Barta's bound for the Heisenberg model on a 12-site fragment of the honeycomb lattice

For 12 spins 1/2, H = Σ Sᵢ·Sⱼ over 13 bonds: 1–3, 2–3, 2–5, 3–6, 4–5, 4–7, 5–8, 6–9, 7–10, 8–9, 8–11, 10–11, 10–12. Bound the lowest energy E with total Sᶻ = 0, and the step from E to the lowest energy with Sᶻ = 1.

Bounds are rounded outwards (lower ones down, upper ones up) unless marked “about”. Errors and the step's range come from the printed bounds.

Rotating the sublattice {1,2,4,6,8,10} by π about z (Marshall) makes every exchange element −1/2, so E ≥ min Hψ/ψ for any ψ > 0 on the 924 configurations with 6 spins down. By Lieb–Mattis the ground state has spin (6 − 6)/2 = 0, so E is its energy. If a counts antiparallel bonds, ψ = 1 has Hψ/ψ = 3.25 − a. As a is at most 13 and averages 13×2×6×6/(12×11) = 78/11, −9.75 ≤ E ≤ −3.840.

Take ψ = tᵃ with t = 1.37. Exchanging an antiparallel bond's spins adds −½t^(the change in a) to the diagonal energy. The worst configuration at each a:
a | configurations | down spins of the worst | Hψ/ψ
13 | 2 | {1,2,4,6,8,10} | −3.25 − ½(4t⁻² + 8t⁻³ + t⁻⁴) ≥ −6.014
11 | 14 | {1,2,6,7,8,10} | −2.25 − ½(t² + 1 + 2t⁻¹ + 3t⁻² + 4t⁻³) ≥ −5.996
10 | 58 | {2,3,4,9,10,11} | −1.75 − ½(2t + 2 + 4t⁻¹ + 2t⁻²) ≥ −6.113
9 | 124 | {1,2,7,8,9,10} | −1.25 − ½(2t² + 3 + 4t⁻¹) ≥ −6.087
8 | 184 | {2,3,4,6,10,11} | −0.75 − ½(t³ + 2t² + t + 1 + 2t⁻¹ + t⁻²) ≥ −6.094
7 | 204 | {1,4,5,6,8,11} | −0.25 − ½(2t³ + t² + t + 1 + t⁻¹ + t⁻²) ≥ −5.577
6 | 162 | {2,3,6,7,10,11} | 0.25 − ½(2t³ + 4t²) ≥ −6.076
5 | 114 | {1,4,5,7,8,9} | 0.75 − ½(3t³ + 2t²) ≥ −4.984
4 | 48 | {1,3,4,6,7,9} | 1.25 − ½(4t³) ≥ −3.893
3 | 14 | {1…5,7} | 1.75 − ½(t⁴ + 2t³) ≥ −2.583
So E ≥ −6.113. Raising t worsens the row a = 8, and lowering it a = 10. Numerically, those values of a hold 12% and 26% of the true state's weight.

For comparison, H is the sum of the stars of 1, 2 and 3 bonds around {1,2,4,6,8,10}, with the minima −(1 + 2)/4, −(2 + 2)/4 and −(3 + 2)/4, so E ≥ −0.75 − 3×1 − 2×1.25 = −6.25.

The eigenvector certifies −5.42306 ≤ E ≤ −5.42305. Barta's and Rayleigh's bounds, each optimized, with parameters counted after symmetry and errors relative to that upper end:
  tᵃ (1 parameter): −6.111 (13%) and −5.215 (3.8%)
  a factor per bond (7 parameters): −5.855 (8.0%) and −5.310 (2.1%)
  + pairs at distance 2 (16 parameters, 0.1 s): −5.771 (6.4%) and −5.352 (1.3%)
  + all pairs (30 parameters): −5.589 (3.1%) and −5.390 (0.61%)
Rayleigh's best t is about 1.581, and at its unrounded value Barta's bound is about −8.7.

With 5 spins down, such functions give [−5.349, −5.176]. So by them alone the singlet–triplet gap lies between −5.349 + 5.39 = 0.041 and −5.176 + 5.589 = 0.413. That sector's eigenvector certifies [−5.18785, −5.18784], and the two eigenvectors narrow the difference to [0.2352, 0.23522].